Onsager's bound for Fm³²⁺

In atomic units and in the continuum, 68 electrons around a fixed charge 100 have H = Σ (pᵢ²/2 − 100/rᵢ) + Σ 1/rᵢⱼ, with 2278 pairs. Bound the lowest energy E.

Final and intermediate bounds are rounded outwards (lower ones down, upper ones up), with their coefficients rounded in the safe direction. Gaps and percentages come from the printed numbers.

1. Bare shells. The repulsion is positive and can be dropped. The levels −5000/n², with 2n² places each, fill as 2, 8, 18, 32, 8, so E ≥ −5000·(2 + 8/4 + 18/9 + 32/16 + 8/25) = −41600.

2. Screened shells. Let v = δ/(e^(δr) − 1). Lowering the centrifugal 1/r² to v² + δv makes −100v solvable (Eckart), with levels −(100/n − nδ/2)²/2 for all ℓ < n. Once n²δ ≥ 200 a level counts as 0, which is higher. Their filled sum is at least
S = −(100 − δ/2)² − 4(50 − δ)² − 9(100/3 − 3δ/2)² − 16(25 − 2δ)² = −40000 + 3000δ − 177δ²/2, if δ ≥ 8, which unbinds n = 5 and leaves 8 of the 68 at zero energy.
A cloud with potential Q(1/r − v) turns p²/2 − 100/r into Q/100 of the screened operator plus 1 − Q/100 of the bare one, and each is filled separately.

3. One kernel for everything. The kernel w = 1/r − v has a positive Fourier transform (Mathieu's inequality), and w(0) = δ/2. So the w-energy of 68 unit charges and a central −Q, self-energies included, isn't negative: Σ 1/rᵢⱼ ≥ QΣ w(rᵢ) − (68 + Q²)δ/4. Here and below, the rows show the best Q from a scan of integers, and a few others.
Q = 34: E ≥ (17/50)S − (33/50)·41600 − (68/4 + 1156/4)δ ≥ −41060 + 714δ − 30.09δ², at least −36830 for δ = 12.
Q = 45: E ≥ (9/20)S − (11/20)·41600 − (68/4 + 2025/4)δ ≥ −40880 + 826.7δ − 39.83δ², at least −36600 for δ = 10.
Q = 68: E ≥ (17/25)S − (8/25)·41600 − (68/4 + 4624/4)δ ≥ −40520 + 867δ − 60.18δ², at least −37440 for δ = 8.

4. Onsager's inequality. The kernel (1 − e^(−μr))/r < 1/r is positive definite, and completing its square about a potential u(r)/r with u(0) = 0 gives Σ 1/rᵢⱼ ≥ Σ u(rᵢ)/rᵢ − ½∫(u′² + u″²/μ²)dr − 34μ. For u = Q(1 − rv) the integral term is Q²(δ + δ³/(5μ²))(15 − π²)/36, and (15 − π²)/36 < 1/7. The best μ/δ is near (Q²/595)^(1/3).
Q = 34, μ = 1.2δ: E ≥ (17/50)S − (33/50)·41600 − (1156/7 + 1156/(35·1.2²) + 68·1.2/2)δ ≥ −41060 + 791.1δ − 30.09δ², at least −35870 for δ = 13.
Q = 51, μ = 1.6δ: E ≥ (51/100)S − (49/100)·41600 − (2601/7 + 2601/(35·1.6²) + 68·1.6/2)δ ≥ −40790 + 1074δ − 45.14δ², at least −34410 for δ = 12.
Q = 68, μ = 2δ: E ≥ (17/25)S − (8/25)·41600 − (4624/7 + 4624/(35·2²) + 68·2/2)δ ≥ −40520 + 1278δ − 60.18δ², at least −33750 for δ = 11.
Q = 77, μ = 2.2δ: E ≥ (77/100)S − (23/100)·41600 − (5929/7 + 5929/(35·2.2²) + 68·2.2/2)δ ≥ −40370 + 1353δ − 68.15δ², at least −33660 for δ = 9.9.

5. A trial state. For this bound, take the filling 1s² 2p⁶ 2s² 3d¹⁰ 3s² 3p⁶ 4f¹⁴ 4s² 4p⁶ 4d¹⁰ 5g⁸, which needn't be the atom's own. Average over determinants and drop exchange. By Newton's theorem each pair repels by at most ⟨1/r⟩ of its later member, so each subshell sees a point charge Z* and can be hydrogenic. Within a nodeless one there is a further factor 1 − C(4n, 2n)/16ⁿ, at most 5/8 for 1s, 0.73 for 2p, 0.78 for 3d, 0.81 for 4f and 0.83 for 5g. Some combination of hydrogenic 3d and 4d is orthogonal to the 3d already chosen, and serves as 4d with energy at most −Z*²/32; likewise for 2s, 3s, 3p, 4s and 4p.
1s²: Z* = 100 − 5/16 = 99.6875, energy −2·99.6875²/2 ≤ −9937
2p⁶: Z* = 100 − 2 − 2.5·0.73 = 96.175, energy −6·96.175²/8 ≤ −6937
2s²: Z* = 100 − 8 − 0.5 = 91.5, energy −2·91.5²/8 ≤ −2093
3d¹⁰: Z* = 100 − 10 − 4.5·0.78 = 86.49, energy −10·86.49²/18 ≤ −4155
3s²: Z* = 100 − 20 − 0.5 = 79.5, energy −2·79.5²/18 ≤ −702
3p⁶: Z* = 100 − 22 − 2.5 = 75.5, energy −6·75.5²/18 ≤ −1900
4f¹⁴: Z* = 100 − 28 − 6.5·0.81 = 66.735, energy −14·66.735²/32 ≤ −1948
4s²: Z* = 100 − 42 − 0.5 = 57.5, energy −2·57.5²/32 ≤ −206
4p⁶: Z* = 100 − 44 − 2.5 = 53.5, energy −6·53.5²/32 ≤ −536
4d¹⁰: Z* = 100 − 50 − 4.5 = 45.5, energy −10·45.5²/32 ≤ −646
5g⁸: Z* = 100 − 60 − 3.5·0.83 = 37.095, energy −8·37.095²/50 ≤ −220
The sum gives E ≤ −29280.

Result: −33660 ≤ E ≤ −29280. Relative to the trial state's total binding, 29280, the gaps are 42.1% (no repulsion), 25.0% (Onsager, one kernel) and 15.0% (Onsager). Screening with Q = 77 closes 64.4% of the first gap.

Uncertified slack: at Q = 77 and δ = 9.9 the true one-particle levels are 1s² −4628, 2s² −907, 2p⁶ −900, 3s² −258, 3p⁶ −253, 3d¹⁰ −241, 4s² −77, 4p⁶ −73, 4d¹⁰ −64, 4f¹⁴ −49, 5s² −29, 5p⁶ −27. They sum to about −23052, against (77/100)S − (23/100)·41600 ≈ −24178, so step 2 loses 1126. A numerical mean field with exchange gives −30839, which is 1559 below the trial bound. That leaves 1695 of the gap 4380 to Onsager's step and that estimate's own error.

Second case. Onsager's bound for Cn⁴⁴⁺. 68 electrons around a fixed charge 112 have H = Σ (pᵢ²/2 − 112/rᵢ) + Σ 1/rᵢⱼ, with 2278 pairs.

1. Bare shells. The levels −6272/n², with 2n² places each, fill as 2, 8, 18, 32, 8, so E ≥ −6272·(2 + 8/4 + 18/9 + 32/16 + 8/25) ≥ −52190.

2. Screened shells. Their filled sum is at least
S = −(112 − δ/2)² − 4(56 − δ)² − 9(112/3 − 3δ/2)² − 16(28 − 2δ)² = −50176 + 3360δ − 177δ²/2, if δ ≥ 8.96, which unbinds n = 5 and leaves 8 of the 68 at zero energy.

3. One kernel for everything.
Q = 34: E ≥ (17/56)S − (39/56)·52190 − (68/4 + 1156/4)δ ≥ −51580 + 714δ − 26.87δ², at least −46840 for δ = 13.
Q = 44: E ≥ (11/28)S − (17/28)·52190 − (68/4 + 1936/4)δ ≥ −51400 + 819δ − 34.77δ², at least −46580 for δ = 12.
Q = 68: E ≥ (17/28)S − (11/28)·52190 − (68/4 + 4624/4)δ ≥ −50970 + 867δ − 53.74δ², at least −47520 for δ = 9.0.

4. Onsager's inequality. The kernel (1 − e^(−μr))/r < 1/r is positive definite, and completing its square about a potential u(r)/r with u(0) = 0 gives Σ 1/rᵢⱼ ≥ Σ u(rᵢ)/rᵢ − ½∫(u′² + u″²/μ²)dr − 34μ. The best μ/δ is near (Q²/595)^(1/3).
Q = 34, μ = 1.2δ: E ≥ (17/56)S − (39/56)·52190 − (1156/7 + 1156/(35·1.2²) + 68·1.2/2)δ ≥ −51580 + 791.1δ − 26.87δ², at least −45760 for δ = 15.
Q = 51, μ = 1.6δ: E ≥ (51/112)S − (61/112)·52190 − (2601/7 + 2601/(35·1.6²) + 68·1.6/2)δ ≥ −51280 + 1074δ − 40.30δ², at least −44130 for δ = 13.
Q = 68, μ = 2δ: E ≥ (17/28)S − (11/28)·52190 − (4624/7 + 4624/(35·2²) + 68·2/2)δ ≥ −50970 + 1278δ − 53.74δ², at least −43380 for δ = 12.
Q = 78, μ = 2.2δ: E ≥ (39/56)S − (17/56)·52190 − (6084/7 + 6084/(35·2.2²) + 68·2.2/2)δ ≥ −50790 + 1360δ − 61.64δ², at least −43290 for δ = 11.

5. A trial state.
1s²: Z* = 112 − 5/16 = 111.6875, energy −2·111.6875²/2 ≤ −12474
2p⁶: Z* = 112 − 2 − 2.5·0.73 = 108.175, energy −6·108.175²/8 ≤ −8776
2s²: Z* = 112 − 8 − 0.5 = 103.5, energy −2·103.5²/8 ≤ −2678
3d¹⁰: Z* = 112 − 10 − 4.5·0.78 = 98.49, energy −10·98.49²/18 ≤ −5389
3s²: Z* = 112 − 20 − 0.5 = 91.5, energy −2·91.5²/18 ≤ −930
3p⁶: Z* = 112 − 22 − 2.5 = 87.5, energy −6·87.5²/18 ≤ −2552
4f¹⁴: Z* = 112 − 28 − 6.5·0.81 = 78.735, energy −14·78.735²/32 ≤ −2712
4s²: Z* = 112 − 42 − 0.5 = 69.5, energy −2·69.5²/32 ≤ −301
4p⁶: Z* = 112 − 44 − 2.5 = 65.5, energy −6·65.5²/32 ≤ −804
4d¹⁰: Z* = 112 − 50 − 4.5 = 57.5, energy −10·57.5²/32 ≤ −1033
5g⁸: Z* = 112 − 60 − 3.5·0.83 = 49.095, energy −8·49.095²/50 ≤ −385
The sum is −38034, and rounding up, E ≤ −38030.

Result: −43290 ≤ E ≤ −38030. Relative to the trial state's total binding, 38030, the gaps are 37.2% (no repulsion), 22.5% (Onsager, one kernel) and 13.8% (Onsager). Screening with Q = 78 closes 62.9% of the first gap.

Uncertified slack: at Q = 78 and δ = 11 the true one-particle levels are 1s² −5854, 2s² −1181, 2p⁶ −1174, 3s² −361, 3p⁶ −355, 3d¹⁰ −342, 4s² −124, 4p⁶ −119, 4d¹⁰ −109, 4f¹⁴ −92, 5s² −53, 5p⁶ −51. They sum to about −31138, against (39/56)S − (17/56)·52190 ≈ −32505, so step 2 loses 1367. A numerical mean field with exchange gives −39924, which is 1894 below the trial bound. That leaves 1999 of the gap 5260 to Onsager's step and that estimate's own error.